Stability against breakup of charges (−2, −1, −1, +1, +2) of masses (10, 2, 2, 1.5, 1) in a plane

Five point charges move in a continuous plane, with H = Σ pᵢ²/2mᵢ + Σᵢ<ⱼ qᵢqⱼ/rᵢⱼ and ħ = 1. Particles 1 to 5 have charges −2, −1, −1, +1, +2 and masses 10, 2, 2, 1.5, 1. E is the bottom of the spectrum, at zero total momentum, with identical particles symmetric in space. Labels such as 14 name groups of particles. Is there a bound state, and by how much?

All bounds are rounded outwards (lower ones down, upper ones up). Percentages come from the printed numbers and, except the first trial function's, are rounded down.

By the HVZ theorem the continuum starts at the lowest breakup into two fragments. A trial energy proves binding only against lower bounds on those. A fragment with no attraction counts as 0, and a pair with attraction −g/r and ν = 1/mᵢ + 1/mⱼ has −2g²/ν. Triples are bounded below by a verified local energy (Barta) or by their pairs, and quadruples by a splitting into triples. Upper bounds come from Gaussians or from their own breakups. Rounded outwards:
14: g = 2, ν = 23/30, energy [−10.435, −10.434]
15: g = 4, ν = 1.1, energy [−29.091, −29.090]
24, 34: g = 1, ν = 7/6, energy [−1.715, −1.714]
25, 35: g = 2, ν = 1.5, energy [−5.334, −5.333]
124, 134: [−10.451, −10.434], not shown to be below its pair 14
125, 135: [−29.250, −29.091], not shown to be below its pair 15
145: [−29.273, −29.155], at least 0.21% below its pair 15
234: [−1.947, −1.932], at least 12% below its pair 24
235: [−8.293, −8.256], at least 54% below its pair 25
245, 345: [−5.341, −5.333], not shown to be below its pair 25
1234: [−10.450, −10.434]
1235: [−29.218, −29.091]
1245, 1345: [−32.910, −31.226]
2345: [−9.296, −8.402]

The breakups, up to symmetry, are:
fragments | their charges | energy
1245 + 3 | 0, −1 | [−32.910, −31.226]
234 + 15 | −1, 0 | [−31.038, −31.022]
125 + 34 | −1, 0 | [−30.965, −30.805]
145 + 23 | +1, −2 | [−29.273, −29.155]
1235 + 4 | −2, +1 | [−29.218, −29.091]
235 + 14 | 0, −1 | [−18.728, −18.690]
124 + 35 | −2, +1 | [−15.785, −15.767]
1234 + 5 | −3, +2 | [−10.450, −10.434]
2345 + 1 | +1, −2 | [−9.296, −8.402]
245 + 13 | +2, −3 | [−5.341, −5.333]
123 + 45 | −4, +3 | 0
The lowest is 1245 + 3.

A first trial function is exp(−Σ aᵢⱼrᵢⱼ²), with a₁₄ = 0.072, a₁₅ = 21, a₂₄ = a₃₄ = 0.47, a₂₅ = a₃₅ = 0.019 and the rest zero. Its kinetic energy is Σaν ≈ (0.072 × 23/30 + 21 × 1.1 + 2 × 0.47 × 7/6 + 2 × 0.019 × 1.5) ≈ 24.3. Each ⟨1/r⟩ is √(2π/Ω), where Ω is the pair's resistance in a network of conductances aᵢⱼ: Ω₁₂ = Ω₁₃ = 10.56, Ω₁₄ = 9.220, Ω₁₅ = 0.04756, Ω₂₃ = 4.090, Ω₂₄ = Ω₃₄ = 2.059, Ω₂₅ = Ω₃₅ = 10.58, Ω₄₅ = 9.236. The potential energy is 4 × 0.7714 − 2 × 0.8255 − 4 × 11.49 + 1.239 − 2 × 1.747 − 4 × 0.7706 + 2 × 0.8248 ≈ −48.2. The total, about −23.9, is 27% short of −32.910.

Sums of such Gaussians, symmetrized and with every aᵢⱼ locally optimized as a random search adds terms, under a growing cap on their widths, give in ball arithmetic the upper bounds U. Margins are relative, and rounded down.
Gaussians | U | margin below −32.910 | below −31.226 (no proof) | seconds
1 | −24.3 | −26.2% | −22.2% | 0.07
4 | −30.4 | −7.63% | −2.65% | 0.3
12 | −30.9 | −6.11% | −1.05% | 0.8
35 | −31.465 | −4.40% | 0.765% | 2.0
100 | −31.572 | −4.07% | 1.10% | 5.6
300 | −31.594 | −4.00% | 1.17% | 27

The best U is 0.37 below the fragments' own upper bound, but two upper bounds prove nothing. Binding stays unproved until 1245 + 3 can be shown to lie above −31.594. A separate splitting of H into triples gives E ≥ −35.31, so the binding energy is at most 4.09.

In the last trial state (⟨1/r⟩ is rounded so as to raise the energy, and ⟨r⟩ is uncertified):
pairs | qᵢqⱼ | ⟨1/r⟩ | ⟨r⟩ | ⟨r⟩ of the pair alone
12, 13 | +2 | 2.1875 | 0.775 | –
14 | −2 | 4.3920 | 0.522 | 0.192
15 | −4 | 13.941 | 0.147 | 0.138
23 | +1 | 1.3325 | 1.12 | –
24, 34 | −1 | 2.7415 | 0.758 | 0.583
25, 35 | −2 | 2.4378 | 0.782 | 0.375
45 | +2 | 3.2569 | 0.555 | –